A one-dimensional cluster A₄B₂ with contact forces

The real line holds four bosons A of mass 4 and two bosons B of mass 1. H = Σpᵢ²/2mᵢ + Σgᵢⱼδ(xᵢ − xⱼ) over 15 pairs (ħ = 1), where g(AA) = −1, g(AB) = −3 and g(BB) = −4. Is A₄B₂ stable, and where is the bottom E of its spectrum?

Decimal bounds, including those on the margin of stability, are rounded outwards (lower ones down, upper ones up). Percentages come from the printed bounds.

A pair of reduced mass μ has the cusp exp(−κ|x|), with κ = −μg: κ(AA) = 1 × 2 = 2, κ(AB) = 3 × 4/5 = 12/5 and κ(BB) = 4 × 1/2 = 2. So A₂ is bound at −½ × 2 × 1 = −1, AB is bound at −½ × 12/5 × 3 = −18/5 and B₂ is bound at −½ × 2 × 4 = −4.

Hall–Post: the internal kinetic energy is the sum of the pairs' relative ones with weights (mᵢ + mⱼ)/18, and each weight divides that pair's energy. That gives E ≥ −6 × 1/(4/9) − 8 × (18/5)/(5/18) − 4/(1/9) = −7659/50 = −153.1800.

Barta: E is at least the least Hψ/ψ of any positive ψ. The product ψ of the 15 cusps cancels every δ, and decays in each gap at the rate a = Σκ of the pairs spanning it. With vᵢ = −∂ᵢ ln ψ/mᵢ, the nine orderings up to reflection have
ordering | a | v | Hψ/ψ = −Σ½mv² | probability
AAAABB | 54/5, 88/5, 102/5, 96/5, 58/5 | −27/10, −17/10, −7/10, 3/10, 38/5, 58/5 | −2942/25 | 0.1176
AAABAB | 54/5, 88/5, 102/5, 88/5, 58/5 | −27/10, −17/10, −7/10, 14/5, 3/2, 58/5 | −2426/25 | 0.1283
AAABBA | 54/5, 88/5, 102/5, 88/5, 54/5 | −27/10, −17/10, −7/10, 14/5, 34/5, 27/10 | −1574/25 | 0.1378
AABAAB | 54/5, 88/5, 98/5, 88/5, 58/5 | −27/10, −17/10, −2, 1/2, 3/2, 58/5 | −2366/25 | 0.1336
AABABA | 54/5, 88/5, 98/5, 88/5, 54/5 | −27/10, −17/10, −2, 1/2, 34/5, 27/10 | −1514/25 | 0.1435
AABBAA | 54/5, 88/5, 98/5, 88/5, 54/5 | −27/10, −17/10, −2, 2, 17/10, 27/10 | −1118/25 | 0.0717
ABAAAB | 54/5, 88/5, 98/5, 88/5, 58/5 | −27/10, −34/5, −1/2, 1/2, 3/2, 58/5 | −2762/25 | 0.1336
ABAABA | 54/5, 88/5, 98/5, 88/5, 54/5 | −27/10, −34/5, −1/2, 1/2, 34/5, 27/10 | −382/5 | 0.0717
BAAAAB | 58/5, 88/5, 98/5, 88/5, 58/5 | −58/5, −3/2, −1/2, 1/2, 3/2, 58/5 | −3614/25 | 0.0622
The least value, in BAAAAB, proves E ≥ −3614/25 = −144.5600. The probabilities go as 1/Πa, halved for AABBAA, ABAABA and BAAAAB with no separate mirror image, and averaging with their unrounded values gives E ≤ −88.7332.

The v need not be a gradient. Squaring ∂ᵢ + mᵢvᵢ proves E ≥ −max Σ½mv² whenever the separation speeds of two neighbours, before and after their exchange, add up to at least −2g: 2 for AA, 6 for AB and 8 for BB. The optimum rounds to this, with v reversed and negated in mirror images.
ordering | v | Σ½mv²
AAAABB | −2.56, −1.56, −0.56, 0.44, 6.46, 10.46 | 94.5604
AAABAB | −2.9, −1.9, −0.9, 2.52, 2.5, 10.29 | 94.27725
AAABBA | −3.19, −2.19, −1.19, 2.25, 6.25, 4.46 | 94.6223
AABAAB | −3.25, −2.25, −1.4, 1.18, 2.18, 10 | 94.5196
AABABA | −3.55, −2.55, −1.72, 0.84, 6.01, 4.19 | 94.27265
AABBAA | −3.83, −2.83, −2, 2, 2.83, 3.83 | 94.7112
ABAAAB | −3.61, −5.3, −0.15, 0.85, 1.85, 9.6 | 94.5242
ABAABA | −3.92, −5.67, −0.5, 0.5, 5.67, 3.92 | 94.6145
BAAAAB | −9.19, −1.5, −0.5, 0.5, 1.5, 9.19 | 94.4561
In AAAABB, for instance, AA has 2 × 1 = 2, AB has 6.02 − 0.02 = 6 with AAABAB and BB has 2 × 4 = 8. Hence E ≥ −94.7112.

For an upper bound, let the rate in a gap depend freely on the two groups that it separates: a = 13.2 for A–A₃B₂, 10.1 for B–A₄B, 20.4 for A₂–A₂B₂, 19 for AB–A₃B, 17.3 for B₂–A₄, 21.8 for A₃–AB₂ and 21.9 for A₂B–A₂B.
ordering | probability, rounded to sum to 1 | v | Σ½mv² | contacts Σga
AAAABB | 0.1536 | −3.3, −1.8, −0.35, 1.125, 7.2, 10.1 | 108.0 | −13.2 − 20.4 − 21.8 − 51.9 − 40.4 = −147.7
AAABAB | 0.1398 | −3.3, −1.8, −0.35, 2.8, 2.225, 10.1 | 93.33 | −13.2 − 20.4 − 65.4 − 57 − 30.3 = −186.3
AAABBA | 0.1070 | −3.3, −1.8, −0.35, 2.8, 5.8, 3.3 | 71.03 | −13.2 − 20.4 − 65.4 − 76 − 39.6 = −214.6
AABAAB | 0.1392 | −3.3, −1.8, −1.5, 0.725, 2.225, 10.1 | 91.34 | −13.2 − 61.2 − 65.7 − 19 − 30.3 = −189.4
AABABA | 0.1065 | −3.3, −1.8, −1.5, 0.725, 5.8, 3.3 | 69.04 | −13.2 − 61.2 − 65.7 − 57 − 39.6 = −236.7
AABBAA | 0.0496 | −3.3, −1.8, −1.5, 1.5, 1.8, 3.3 | 58.77 | −13.2 − 61.2 − 87.6 − 61.2 − 13.2 = −236.4
ABAAAB | 0.1494 | −3.3, −5.8, −0.725, 0.725, 2.225, 10.1 | 101.6 | −39.6 − 57 − 21.9 − 19 − 30.3 = −167.8
ABAABA | 0.0572 | −3.3, −5.8, −0.725, 0.725, 5.8, 3.3 | 79.30 | −39.6 − 57 − 21.9 − 57 − 39.6 = −215.1
BAAAAB | 0.0977 | −10.1, −2.225, −0.725, 0.725, 2.225, 10.1 | 123.9 | −30.3 − 19 − 21.9 − 19 − 30.3 = −120.5
The unrounded entries give E ≤ −92.1051, and sums of 3, 8 and 24 such functions, which lack in–out correlation between identical particles, give −92.2488, −92.4772 and −92.5993 (1.4 s).

Against E ≤ −92.5993, relative gaps are 65% for Hall–Post, 56% for Barta and 2.0% for the unrounded v, whose bound is −94.4835 (40 ms). Uncertified, the optimum's multipliers (and the trial state) give probability 0.175 (0.156) to AAAABB, 0.158 (0.155) to ABAAAB and 0.146 (0.140) to AAABAB, the trial state's three likeliest orderings, while ⟨δ⟩ is 5.86 (6.14) for AA, 5.59 (5.39) for AB and 4.90 (4.73) for BB.

The same bound on the fragments gives thresholds of at least −59.7220 for A + A₃B₂, at least −42.2147 for B + A₄B, at least −34.5830 for A₂ + A₂B₂, at least −27.4782 for AB + A₃B, at least −22.6338 for A₂B + A₂B, at least −19.2081 for A₃ + AB₂ and −14 for B₂ + A₄. So A₄B₂ is stable, by at least 32.8773, or about 36% of |E|.